Raising a lower bound with batches of operators: 6 electrons in 6 orbitals of methoxyamine with its C–O bond stretched to 3.70 Å

Methoxyamine (CH₅NO, SMILES CON), with its C–O bond stretched from 1.41 to 3.70 Å. Bond lengths in Å: O–N 1.43; C–H4 1.09. We keep 6 electrons in 6 atom-centred combinations of RHF/def2-SVP orbitals, and freeze the other 20. They are 1 = sp(O→N), 2 = sp(N→O), 3 = sp(C→H4), 4 = s(H4), 5 = p(C→O), 6 = p(O→C).

Let a_p and b_p remove an up and a down electron from orbital p, and E_pq = a_p†a_q + b_p†b_q. Then H = Σ h_pq E_pq + ½ Σ (pq|rs) (E_pq E_rs − δ_qr E_ps) is defined by these rounded integrals, with h_pq = h_qp and (pq|rs) = (qp|rs) = (rs|pq). Any others are set to zero. That can drop small repulsion integrals. With that and the rounding, this H is only a model of the active space. Energies are in millihartree.
h11 = −2558, h22 = −1977, h33 = −1829, h44 = −1538, h55 = −1722, h66 = −2237, h12 = −428, h13 = −1, h15 = −2, h16 = 2, h24 = 1, h25 = −18, h26 = 22, h34 = −430, h35 = −65, h36 = 4, h45 = 34, h46 = 2, h56 = −8
(11|11) = 983, (11|22) = 513, (11|33) = 139, (11|44) = 124, (11|55) = 173, (11|66) = 739, (22|22) = 874, (22|33) = 121, (22|44) = 106, (22|55) = 177, (22|66) = 400, (33|33) = 804, (33|44) = 501, (33|55) = 547, (33|66) = 149, (44|44) = 805, (44|55) = 343, (44|66) = 131, (55|55) = 525, (55|66) = 179, (66|66) = 735
(12|12) = 15, (16|16) = 57, (25|25) = 5, (26|26) = 3, (34|34) = 16, (35|35) = 56, (45|45) = 6, (56|56) = 2
(11|12) = 9, (11|25) = 2, (11|26) = −3, (11|35) = 8, (11|45) = 2, (11|56) = −9, (22|12) = 19, (22|16) = −3, (22|26) = −5, (22|35) = 6, (22|56) = −13, (33|16) = 3, (33|26) = 2, (33|34) = 10, (33|36) = −2, (33|56) = −12, (44|16) = 2, (44|26) = 2, (44|34) = 29, (44|35) = −7, (44|45) = −20, (44|46) = −4, (44|56) = −2, (55|16) = 3, (55|26) = 2, (55|34) = −9, (55|35) = 11, (55|36) = −2, (55|45) = 10, (55|56) = −8, (66|12) = −6, (66|16) = 2, (66|25) = 2, (66|35) = 8, (66|45) = 3, (66|56) = −8
(12|56) = 2, (16|25) = 4, (34|45) = −3, (35|36) = −3, (35|45) = 2

E₀ is the lowest energy of this finite-basis H for 6 electrons with total spin 0. ⟨H⟩ is linear in the moments γ_pq = ⟨E_pq⟩ and Γ(pq|rs) = ⟨E_pq E_rs⟩ − δ_qr γ_ps, the spin-free one- and two-electron reduced density matrices (RDMs). As H is real, we can take the state to be real, with γ_pq = γ_qp and Γ(pq|rs) = Γ(rs|pq) = Γ(qp|sr). Minimizing ⟨H⟩ over all values of the moments that meet a chosen set of necessary conditions is a semidefinite program, and gives a lower bound (the variational 2-RDM method, or bootstrap).

Our operators are the excitations E_pq, the triplet excitations M_pq = √6 b_p†a_q, the singlet pairs S_pq = b_q a_p + b_p a_q, the triplet pairs T_pq = √6 a_q a_p, the hole pairs S† and T†, and c_p = √2 a_p and c†. The square roots only clear fractions. Averaging a state over all directions of its spin leaves γ and Γ unchanged, so we always do so, for trial states too. Then γ and Γ determine the averages of our operators' products.

The N-representability conditions that we impose are:
- Sum rules, two for the number of electrons and one for the total spin: Σ γ_pp = 6, Σ_r Γ(pq|rr) = 5γ_pq and Σ_r Γ(pr|rq) = −γ_pq.
- Box bounds: 0 ≤ γ_pp ≤ 2, 0 ≤ Γ(pp|qq) ≤ 4, and any other γ is within ±1 and Γ within ±2.
- ⟨A†A⟩ ≥ 0 for each single operator A above.
- The square O†O has ⟨O†O⟩ ≥ 0 for every real combination O of the operators in a chosen basis, so that their moment matrix ⟨A†B⟩ is positive semidefinite. It has a block for each type of operator, and the constant 1 counts as type E. Complete blocks give the P (S, T), Q (S†, T†) and G (E, M) conditions.

This H is small enough to diagonalize, so we do that first. To make a trial state, we take the main kets of the exact lowest state, and optimize and round their amplitudes. This trial state, which we don't normalize, gives an upper bound. In its kets, pq creates the singlet pair a_p†b_q† + a_q†b_p†, and pp creates a_p†b_p†.
ψ = 50|12 34 56⟩ + 45|11 34 56⟩ + 45|12 33 56⟩ + 41|11 33 56⟩ + 36|12 44 56⟩ + 34|11 44 56⟩ + 31|22 34 56⟩ + 29|22 33 56⟩ + 24|22 44 56⟩ + 20|12 33 66⟩ + 19|12 34 66⟩ + 17|22 33 66⟩ + 16|22 34 66⟩ + 15|11 33 66⟩ + 14|11 34 66⟩ + 12|12 44 66⟩ + 10|22 44 66⟩ + 9|11 44 66⟩ + 7|11 34 55⟩ + 6|11 33 55⟩ + 6|11 44 55⟩ + 6|12 34 55⟩ − 5|11 33 46⟩ − 5|12 33 46⟩ + 5|12 33 55⟩ + 5|12 44 55⟩ + 4|11 36 44⟩ + 3|12 36 44⟩ + 3|16 25 33⟩ + 3|16 25 34⟩ − 3|22 33 46⟩ + 3|22 34 55⟩ + 2|15 34 66⟩ + |12 35 46⟩ + |25 34 66⟩
Its energy is U ≈ −8957.558, and its correlation energy, counted from the determinant of its most occupied natural orbitals, is 172. The orbitals hold 1.13, 0.87, 1.09, 0.92, 0.93 and 1.07 electrons, each rounded separately. By the gap we mean U minus the lower bound, and by a gain or loss a rise or fall of the lower bound. We also solve with complete blocks beforehand, and use that bound and E₀ to judge our progress and decide when to stop.

We start with these operators in the basis:
Complete blocks: E, S, S†, T†
The bound is then −8977.61.

For a large molecule, one solve for each operator is too slow, so here we add batches of up to 8. A candidate is an operator or small group that would give its block a negative eigenvalue at the minimizer, and its square is that of the lowest eigenvector. In each round we shortlist up to 80 candidates, by cheap estimates that use ψ. Choices are made before rounding, and ties or very near ties are broken arbitrarily. Gains, losses and computed bounds follow from the rounded gaps, so a very small gain or loss shows as zero. Moments, matrix entries, weights and other diagnostics are each rounded from unrounded values, so they can disagree in the last digits, or show as zero when small. Numbers are computed in floating point unless they are called proved. Proved bounds are rounded outwards, and the windows between them come from the printed numbers, as do percentages. By the minimizer we mean the optimal moments, taken near their analytic centre if they aren't unique.

If a square averages to −v at the minimizer, forcing it up to zero should raise the bound by about kv²/2, where k is its stiffness. A new operator often gains more than that, since it allows other squares too. One extra solve gives the stiffness of every square: 1/k = gᵀ(∇²Φ)⁻¹g, where g is the gradient of that average with respect to the independent moments, and Φ = −μ Σ log det is the interior-point solver's barrier, summed over the blocks and scalar inequalities, at the central path's point with μ = gap/200.

Candidates can overlap, if they push the minimizer the same way. With C_ij = g_iᵀ(∇²Φ)⁻¹g_j, the overlap of two is C_ij/√(C_ii C_jj), and a batch's joint estimate is the maximum of w·v − wᵀCw/2 over weights w ≥ 0. We fill batches in several ways: by violation per operator, by estimate per operator, by whatever adds most to the joint estimate per operator, and by estimate within each of the two most promising blocks, if that gives a full batch that is new. To offset the factors √6, we divide the violations in blocks M, T and T† by 3 before comparing them. We then solve again for each batch and keep the best. The gains of single candidates and pairs are shown only for comparison, and the pairs are mostly those with the lowest and highest overlaps.

The dual solution is a certificate: it writes ⟨H⟩ as the bound plus nonnegative terms, such as weighted squares. A term's slack is its value in ψ, so the slacks add up to the gap and show where the bound, or ψ, falls short. In a tight certificate, an operator's square can therefore have a large weight only if the operator nearly annihilates ψ. A certificate's split into squares isn't unique, so squares that we quote in different places can come from different splits.

Round 1. The gap is 20.05.
Slack in each block or other part of the certificate, leaving out any that rounds to zero: single operators 0.8, E 8.3, S 5.7, S† 3.0, T† 2.3.
Terms with most slack, taking at most one from each block: the square of E33 + 0.73 E55 + 0.41 E44 − 2.18 + … with weight 326 has 2.1; the square of S16 − 0.88 S26 − 0.16 S25 + 0.11 S15 + … with weight 46 has 2.0; the square of S16† + 0.63 S26† + 0.33 S66† + 0.15 S15† + … with weight 58 has 1.7.
The off-diagonal moments that lower the minimizer's energy most, relative to ψ, are Γ(16|61) = −0.70 (−0.64 in ψ; coefficient 57 in ⟨H⟩, counting every term with this moment), Γ(35|53) = −0.57 (−0.51 in ψ; coefficient 56 in ⟨H⟩) and γ45 = −0.08 (−0.04 in ψ; coefficient 68 in ⟨H⟩).
The candidates in any of the batches:
add | lowest eigenvector of the enlarged matrix | eigenvalue −v | eigenvector's square in ψ | k | kv²/2 | gain
M11, M22 | 0.7 M11 + 0.7 M22 | −0.020 | 0.0063 | 1900 | 0.38 | 0.52
M33, M43, M65 | 0.6 M43 + 0.6 M33 + 0.5 M65 | −0.054 | 0.017 | 290 | 0.42 | 1.03
M33, M44 | 0.7 M33 + 0.7 M44 | −0.021 | 0.0067 | 3200 | 0.71 | 1.20
T12, T16 | T12 + 0.04 T16 | −0.0029 | 0.0056 | 7800 | 0.03 | 0.10
T34, T35 | T34 + 0.1 T35 | −0.028 | 0.0056 | 7400 | 2.9 | 2.55
T34, T45 | T34 + 0.2 T45 | −0.029 | 0.0058 | 6600 | 2.8 | 2.74
Some pairs of them:
one | other | overlap | gain from both
M33, M44 | T34, T35 | 0.31 | 2.69
M33, M44 | T34, T45 | 0.31 | 2.82
T12, T16 | T34, T35 | −0.06 | 2.71
T12, T16 | T34, T45 | −0.07 | 2.91
The batches:
filled by | candidates | sum of estimates | joint estimate | gain
most violated | M33, M43, M65; T34, T45; M11, M22 | 3.60 | 3.5 | 3.88
highest estimates | T34, T35; M33, M44; M11, M22; T12, T16 | 4.02 | 3.3 | 4.83
best joint estimate | T34, T35; M11, M22; M33, M43, M65 | 3.70 | 3.5 | 3.80
We keep M11, M22, M33, M44, T12, T16, T34 and T35. The sum M11 + M22 is √6 times the spin-lowering operator of sp(O→N) and sp(N→O) together, whose spins largely cancel: its square averages to 0.013 in ψ, against 1.8 for M11 alone. The new certificate has M11 in the square of M22 + 0.99 M11 − 0.72 M44 − 0.69 M33, with weight 18.

Round 2. The gap is 15.22.
The candidates in any of the batches:
add | eigenvector | −v | in ψ | k | kv²/2 | gain
M12 | 0.7 M12 − 0.5 M33 − 0.5 M44 + 0.3 M22 + … | −0.014 | 0.0084 | 1300 | 0.13 | 0.18
M12, M65 | 0.7 M12 + 0.5 M65 − 0.3 M11 + 0.2 M22 + … | −0.058 | 0.011 | 170 | 0.29 | 0.57
M21 | 0.5 M22 − 0.5 M21 − 0.5 M44 − 0.5 M33 + … | −0.0091 | 0.0069 | 1900 | 0.08 | 0.29
M34 | 0.6 M34 − 0.5 M11 − 0.5 M22 + 0.4 M44 + … | −0.027 | 0.0052 | 920 | 0.34 | 0.41
M35 | 0.6 M44 + 0.6 M33 − 0.4 M22 − 0.07 M35 + … | −0.0059 | 0.0036 | 12000 | 0.21 | 0.28
M43 | 0.6 M43 + 0.5 M11 + 0.5 M22 + 0.3 M33 + … | −0.022 | 0.0071 | 910 | 0.22 | 0.23
M43, M65 | 0.7 M43 + 0.5 M65 + 0.3 M33 + 0.3 M11 + … | −0.056 | 0.016 | 210 | 0.33 | 0.59
M45 | 0.6 M44 + 0.6 M33 − 0.4 M22 + 0.07 M45 + … | −0.0054 | 0.0041 | 14000 | 0.20 | 0.26
M61 | 0.6 M22 + 0.6 M11 − 0.3 M44 − 0.06 M61 + … | −0.0056 | 0.011 | 16000 | 0.25 | 0.34
M62 | 0.6 M22 + 0.6 M11 − 0.3 M44 − 0.07 M62 + … | −0.0047 | 0.010 | 17000 | 0.19 | 0.30
T15 | T12 − 0.06 T34 + 0.05 T16 − 0.024 T15 + … | −0.00065 | 0.0057 | 5200 | <0.01 | 0.02
T24 | T12 − 0.3 T34 + 0.03 T16 + 0.007 T24 + … | −0.000057 | 0.0049 | 6000 | <0.01 | 0.00
T25 | T12 + 0.04 T16 + 0.04 T34 − 0.03 T25 + … | −0.00074 | 0.0058 | 5200 | <0.01 | 0.02
T26 | 0.8 T12 + 0.6 T34 + 0.06 T35 + 0.04 T26 + … | −0.00012 | 0.0046 | 9300 | <0.01 | 0.01
T36 | T34 + 0.1 T35 − 0.04 T12 − 0.009 T36 + … | −0.000093 | 0.0027 | 160000 | <0.01 | 0.01
T45 | T34 + 0.1 T45 − 0.04 T12 + … | −0.00083 | 0.0027 | 49000 | 0.02 | 0.07
T46 | T34 + 0.1 T35 − 0.04 T12 − 0.009 T46 + … | −0.00010 | 0.0028 | 160000 | <0.01 | 0.01
T56 | 0.8 T12 − 0.6 T34 − 0.2 T56 − 0.06 T35 + … | −0.00072 | 0.0050 | 9500 | <0.01 | 0.03
Some pairs of them:
one | other | overlap | gain from both
M35 | T45 | 0.25 | 0.31
M43 | M45 | −0.18 | 0.76
T15 | T25 | 1.00 | 0.02
T36 | T46 | 0.99 | 0.01
The batches:
filled by | candidates | sum of estimates | joint estimate | gain
most violated | M12, M65; M34; M43; M21; M35; M61; M45 | 1.59 | 0.94 | 1.76
highest estimates | M34; M61; M43; M35; M45; M62; M12, M65 | 1.70 | 0.94 | 1.73
best joint estimate | M34; M35; M43, M65; M61; M12; M45; T45 | 1.48 | 1.0 | 1.75
block T only | T45; T56; T25; T15; T46; T36; T26; T24 | 0.02 | 0.02 | 0.16
We keep M12, M21, M34, M35, M43, M45, M61 and M65.

Round 3. The gap is 13.46.
Terms with most slack: the square of E33 + 0.88 E55 + 0.59 E44 − 2.38 + … with weight 180 has 1.8; the square of S35† + 0.72 S45† − 0.58 S46† − 0.48 S36† + … with weight 20 has 1.0.
The candidates in any of the batches:
add | eigenvector | −v | in ψ | k | kv²/2 | gain
M15 | 0.5 M43 − 0.5 M34 + 0.4 M33 + 0.02 M15 + … | −0.00042 | 0.0054 | 5300 | <0.01 | 0.00
M16 | 0.6 M11 − 0.5 M12 + 0.4 M22 − 0.04 M16 + … | −0.0018 | 0.0088 | 6700 | 0.01 | 0.07
M26 | 0.5 M11 + 0.5 M22 − 0.4 M12 + 0.04 M26 + … | −0.0017 | 0.010 | 4800 | 0.01 | 0.06
M53 | 0.6 M43 + 0.6 M33 − 0.4 M11 − 0.03 M53 + … | −0.0012 | 0.0056 | 8900 | 0.01 | 0.03
M54 | 0.7 M33 + 0.6 M43 − 0.3 M22 − 0.021 M54 + … | −0.00053 | 0.0066 | 9100 | <0.01 | 0.01
M55 | 0.6 M65 + 0.5 M21 − 0.3 M22 + 0.2 M55 + … | −0.043 | 0.012 | 1000 | 0.92 | 1.96
M56 | 0.5 M65 + 0.5 M21 − 0.4 M22 + 0.3 M56 + … | −0.038 | 0.0094 | 320 | 0.23 | 0.52
M62 | 0.6 M12 − 0.3 M11 − 0.3 M34 − 0.2 M62 + … | −0.0022 | 0.0056 | 3700 | 0.01 | 0.04
M66 | 0.6 M65 + 0.5 M21 − 0.3 M22 − 0.2 M66 + … | −0.042 | 0.012 | 1100 | 1.0 | 1.96
T15 | T34 + 0.1 T35 − 0.03 T12 + 0.003 T15 + … | −0.0000065 | 0.0027 | 100000 | <0.01 | 0.00
T24 | T34 + 0.1 T35 − 0.001 T24 + … | −0.0000024 | 0.0026 | 110000 | <0.01 | 0.00
T25 | T34 + 0.1 T35 + 0.05 T12 − 0.002 T25 + … | −0.0000030 | 0.0026 | 110000 | <0.01 | 0.00
T25, T56 | 0.9 T34 + 0.3 T56 + 0.09 T35 − 0.03 T25 + … | −0.00084 | 0.0033 | 8300 | <0.01 | 0.02
T26 | T34 + 0.1 T35 + 0.06 T12 + 0.04 T26 + … | −0.00013 | 0.0027 | 67000 | <0.01 | 0.00
T36 | T34 + 0.1 T35 − 0.007 T36 + … | −0.000054 | 0.0025 | 100000 | <0.01 | 0.00
T45 | T34 + 0.1 T45 + … | −0.00042 | 0.0021 | 76000 | 0.01 | 0.03
T46 | T34 + 0.1 T35 − 0.005 T46 + … | −0.000030 | 0.0026 | 110000 | <0.01 | 0.00
T56 | T34 − 0.2 T12 + 0.2 T56 + 0.1 T35 + … | −0.00044 | 0.0030 | 20000 | <0.01 | 0.01
Some pairs of them:
one | other | overlap | gain from both
M15 | M66 | −0.28 | 2.01
M16 | T45 | −0.04 | 0.11
T24 | T46 | 0.99 | 0.00
T36 | T46 | 1.00 | 0.00
The batches:
filled by | candidates | sum of estimates | joint estimate | gain
most violated | M55; M66; M56; M62; M16; M26; M53; M54 | 2.19 | 1.1 | 2.29
highest estimates | M66; M55; M56; M16; M62; M26; T45; M53 | 2.20 | 1.1 | 2.33
best joint estimate | M66; M15; M53; T45; M16; T25, T56; M54 | 1.03 | 1.1 | 2.29
block T only | T45; T56; T26; T36; T46; T15; T25; T24 | 0.01 | 0.01 | 0.08
We keep M16, M26, M53, M55, M56, M62, M66 and T45. The sum M55 + M66 is √6 times the spin-lowering operator of p(C→O) and p(O→C) together, whose spins largely cancel: its square averages to 0.026 in ψ, against 2.8 for M66 alone. The new certificate has M66 in the square of M44 + 0.97 M22 + 0.87 M55 + 0.81 M66 + 0.11 M12 − 0.06 M21 + …, with weight 75, and its cross terms with M66 supply −5.1 of the coefficient −12 of Γ(12|66) in ⟨H⟩.

With 24 operators added, the bound is −8968.69 and the gap is 11.13. We stop here, because little is left to gain in this way.

To judge what completing one block would gain, we can add up kv²/2 over the negative eigenvectors that it would have at the last minimizer:
block | lowest eigenvalue | Σ kv²/2 | gain
M | −0.024 | 0.09 | 0.21
T | −0.0042 | 0.03 | 0.08
Completing every block, which gives all of P, Q and G, would leave a gap of 10.83. Adding the T1 and T2 conditions as well, ⟨O†O + OO†⟩ ≥ 0 for every cubic O, would leave 5.41.

The sum-of-squares certificate for the conditions that we chose, rounded to rational numbers and verified in exact arithmetic, proves E₀ ≥ −8968.70. These are some of its main squares:
weight | operator | slack
584 | E33 + 0.56 E44 + 0.53 E55 − 1.81 + … | 1.3
329 | E22 + 0.53 E12 − 0.37 E21 − 0.87 + … | 0.7
295 | E44 + 0.45 E34 − 0.38 E43 − 0.95 + … | 0.5
107 | M11 + 0.56 M55 + 0.56 M44 + 0.48 M66 + … | 1.1
59 | M22 + 0.75 M12 + 0.58 M66 − 0.55 M21 + … | 0.3
42 | M44 − 0.61 M43 + 0.59 M34 + 0.36 M55 + … | 0.5
The sum E33 + E44 counts the electrons in sp(C→H4) and s(H4) together, and that number fluctuates much less than its parts: its variance is 0.0042 in ψ, against 0.41 for E33 alone.
The operator E22 − 0.9 E21 takes an electron from the antibonding combination of sp(N→O) and sp(O→N), φ2 − 0.9φ1 (where φ_p is orbital p), which holds only 0.03 electrons. So its square averages to only 0.092 in ψ, against 1.1 for E22 alone.
The operator E44 − 0.9 E43 takes an electron from the antibonding combination of s(H4) and sp(C→H4), φ4 − 0.9φ3, which holds only 0.02 electrons. So its square averages to only 0.054 in ψ, against 1.2 for E44 alone.

With the trial state, we have proved −8968.70 ≤ E₀ ≤ −8957.55, a window of 11.15, or 6.5% of ψ's correlation energy. Our earlier diagonalization gave E₀ ≈ −8962.87, so the lower bound is off by 5.83 and the upper by 5.32.